Weighted cluster bounds for the Hubbard model on a branched chain with five sites per cell at n = 1

Spin-½ electrons move on an infinite one-dimensional lattice with sites A, B, C, D and E in each cell. Each cell's bonds, with the far end's cell offset in brackets, are of four types:
  α: A–D
  β: B–C, C–E
  γ: C–D
  δ: B–E(1)
Coordination numbers are 1 for A, 2 for B, D and E, and 3 for C.

  H = −Σ_bonds t T_ij + Σ_sites (U/2) q_i²,

with T_ij = Σ_σ (c†_iσ c_jσ + h.c.) and q_i = n_i − 1. Here t = 1 and U = 4. There is n = 1 electron per site, and e is the ground-state energy per site. How well do clusters of 2 to 7 sites, and stars, bound e from below?

Bounds are rounded outwards (lower ones down, upper ones up), and levels are rounded down unless marked “about”. Gaps and percentages come from the printed numbers.

Single bonds. Sharing each site's terms equally among its bonds writes H as a sum of two-site operators h.
  α, 1 per cell (1 = A, 2 = D): h = −T_12 + 2 q_1² + q_2². With N = 0 to 4 electrons the lowest levels are 3, 1.5 − 0.5√5 ≥ 0.3819, −1, 1.5 − 0.5√5 ≥ 0.3819 and 3.
  β, 2 per cell (1 = B, 2 = C): h = −T_12 + q_1² + (2/3) q_2². The levels are 5/3, 5/6 − (1/6)√37 ≥ −0.1805, −4/3, 5/6 − (1/6)√37 ≥ −0.1805 and 5/3.
  γ, 1 per cell (1 = C, 2 = D): h = −T_12 + (2/3) q_1² + q_2². The levels are 5/3, 5/6 − (1/6)√37 ≥ −0.1805, −4/3, 5/6 − (1/6)√37 ≥ −0.1805 and 5/3.
  δ, 1 per cell (1 = B, 2 = E): h = −T_12 + (q_1² + q_2²). The levels are 2, 0, 1 − √5 ≥ −1.2361, 0 and 2.
The minima add, so e ≥ [−1 + 2 × (−1.3334) − 1.3334 − 1.2361]/5 ≥ −1.2473.

Stars. Give each site its own terms and half of each of its bonds. Its neighbours then enter through a single orbital 2, with hopping ½√(Σt²).
  A: Σt² = 1², so h = −0.5 T_12 + 2 q_1², with lowest level 1 − √2 ≥ −0.4143 at N = 2.
  B and E: Σt² = 2 × 1², so h = −√0.5 T_12 + 2 q_1², with lowest level 1 − √3 ≥ −0.7321 at N = 2.
  C: Σt² = 3 × 1², so h = −√0.75 T_12 + 2 q_1², with lowest level −1 at N = 2.
  D: Σt² = 2 × 1², so h = −√0.5 T_12 + 2 q_1², with lowest level 1 − √3 ≥ −0.7321 at N = 2.
So e ≥ [−0.4143 + 2 × (−0.7321) − 1.0000 − 0.7321]/5 ≥ −0.7222.

Upper bounds come from trial states. Uncorrelated sites, filled at random so as to minimize just the on-site terms, have energy 0. A Hartree–Fock state in a doubled cell (local spins up to 0.44, hardly any net spin) gives e ≤ −0.4638. Matrix-product states of bond dimension 16, 40 and 100 give e ≤ −0.5561, −0.5688 and −0.5701. A gap is the distance from a lower bound to −0.5701, relative to the energy 0.5701 gained over the uncorrelated sites.

Anderson's clusters. Averaging a ground state over the lattice's symmetries keeps its energy and gives equivalent terms equal means. The equivalent sites are B ~ E. So if a cluster operator h has the same total coefficient, for each type of term, as one cell of H, then 5e = ⟨h⟩, which is at least the lowest level λ of h over all sectors of particle number and Sᶻ. Particle–hole symmetry makes a chemical potential unnecessary. A cluster's means refer to the lowest state of h, or to a mixture if there are several. Several clusters (I, II, …) may share h, and then their λ add. In equal sharing, each of them counts once for every symmetric copy that it has per cell. The table gives the lower bound on e when each total is shared equally, and when the shares are optimized. Sites are named by position, so B1 is site B of cell 1.
row | sites | shape | bonds | largest sector | equal weights | optimized | gap | seconds
(a) | A0 C0 D0; B0 C0 E1; B0 C0 D0 | path; path; path | 1α 1γ; 1β 1δ; 1β 1γ | 9 | −0.8502 | −0.7480 | 31% | 0.1
(b) | A0 B0 C0 D0; B0 C0 E0 E1 | path; path | 1α 1β 1γ; 2β 1δ | 36 | −0.7984 | −0.7061 | 24% | 0.1
(c) | A0 B0 C0 D0 E1; A0 B0 C0 D0 E0 | path; tree | 1α 1β 1γ 1δ; 1α 2β 1γ | 100 | −0.7019 | −0.6605 | 16% | 0.2
(d) | A0 B0 C0 D0 E0 E1 | tree | 1α 2β 1γ 1δ | 400 | −0.6908 | −0.6343 | 11% | 0.2
(e) | B0 A1 B1 C1 D1 E1 E2 | tree | 1α 2β 1γ 2δ | 1225 | −0.6307 | −0.5988 | 5.0% | 0.6

Number the sites as listed, from 1. Row (a) has bonds α 13, γ 23 in I, β 12, δ 13 in II and β 12, γ 23 in III. Its optimized weights round to
  h on I = −T_13 − 0.64 T_23 + 2 q_1² − 0.11 q_2² + 2.04 q_3².
  h on II = −1.46 T_12 − T_13 + 3.72 q_1² − 0.1 q_3² + 0.85 q_2².
  h on III = −0.54 T_12 − 0.36 T_23 + 0.38 q_1² + 1.26 q_2² − 0.04 q_3².
With 0, 1, 2, … electrons the lowest levels are about 3.93, 0.84, −1.117, −1.121, −1.117, 0.84, 3.93 on I; 4.47, −0.05, −1.908, −1.910, −1.908, −0.05, 4.47 on II; 1.60, 0.02, −0.710, −0.710, −0.710, 0.02, 1.60 on III. The proved minima give e ≥ [−1.1213 − 1.9098 − 0.7101]/5 ≥ −0.7483. A separate certificate, not shown, has less rounded coefficients, and its own minima over all particle numbers give −0.7480.

Row (c) has bonds α 14, β 23, γ 34, δ 25 in I and α 14, β 23 35, γ 34 in II. Its optimized weights round to
  h on I = −0.57 T_14 − 1.05 T_23 − 0.42 T_34 − T_25 + 1.15 q_1² + 3.42 q_2² + 0.29 q_5² + 0.4 q_3² + 1.04 q_4².
  h on II = −0.43 T_14 − 0.95(T_23 + T_35)/2 − 0.58 T_34 + 0.85 q_1² + 0.29(q_2² + q_5²)/2 + 1.6 q_3² + 0.96 q_4².
The levels are about 6.30, 2.30, 0.49, −0.89, −1.89, −2.085, −1.89, −0.89, 0.49, 2.30, 6.30 on I; 3.70, 1.55, 0.10, −0.68, −1.13, −1.217, −1.13, −0.68, 0.10, 1.55, 3.70 on II. The proved minima give e ≥ [−2.0855 − 1.2169]/5 ≥ −0.6605.

Row (d) has bonds α 14, β 23 35, γ 34, δ 26. Its optimized weights round to
  h = −T_14 − 1.53 T_23 − 0.47 T_35 − T_34 − T_26 + 2 q_1² + 3.43 q_2² − 0.01 q_5² + 0.58 q_6² + 2 q_3² + 2 q_4².
The levels are about 10.00, 5.28, 1.74, −0.74, −2.43, −3.01, −3.171, −3.01, −2.43, −0.74, 1.74, 5.28, 10.00. The proved minimum gives e ≥ −3.1711/5 ≥ −0.6343.

Row (e) has bonds α 25, β 34 46, γ 45, δ 16 37. In its certificate, h is the sum over rows of the coefficient times the average of the operators.
operators | equal share | mean at equal shares (uncertified) | optimized coefficient, rounded
q_i² on B and E, total 4:
  q_1², q_7² | 1/2 | 0.11 | 0.1
  q_3², q_6² | 1/2 | 0.25 | 3.9
The terms that leave no choice add −T_25 − 2(T_34 + T_46)/2 − T_45 − (T_16 + T_37)/2 + 2 q_2² + 2 q_4² + 2 q_5².
The levels are about 10.00, 6.15, 2.89, 0.53, −1.29, −2.55, −2.94, −2.994, −2.94, −2.55, −1.29, 0.53, 2.89, 6.15, 10.00. The proved minimum gives e ≥ −2.9937/5 ≥ −0.5988. Equal weights let ⟨q_3²⟩ exceed ⟨q_1²⟩ by 0.14, and the optimum brings both to about 0.22.

Reweighting (e) gains 0.0319, or 53% of its gap at equal weights.

The gap 0.0287 of (e) splits among the terms of H by the difference of their uncertified means:
term | coefficient per site | mean in the bound | in the best trial state | part of the gap
T_ij on α bonds | −0.2 | 1.3141 | 1.2985 | 0.0031
T_ij on β bonds | −0.4 | 0.9836 | 0.9006 | 0.0332
T_ij on γ bonds | −0.2 | 0.6741 | 0.6966 | −0.0045
T_ij on δ bonds | −0.2 | 1.1404 | 1.0291 | 0.0223
q_i² on A | 0.4 | 0.1499 | 0.1459 | −0.0016
q_i² on B and E | 0.8 | 0.2190 | 0.2026 | −0.0131
q_i² on C | 0.4 | 0.2639 | 0.2389 | −0.0100
q_i² on D | 0.4 | 0.1994 | 0.1973 | −0.0008
These approximate parts add up to 0.0286.

Result: −0.5988 ≤ e ≤ −0.5701, a gap of 5.0%. The lower bound comes from row (e), as worked above. The best mean-field energy found, −0.4638, is too high by 0.1063 to 0.1350.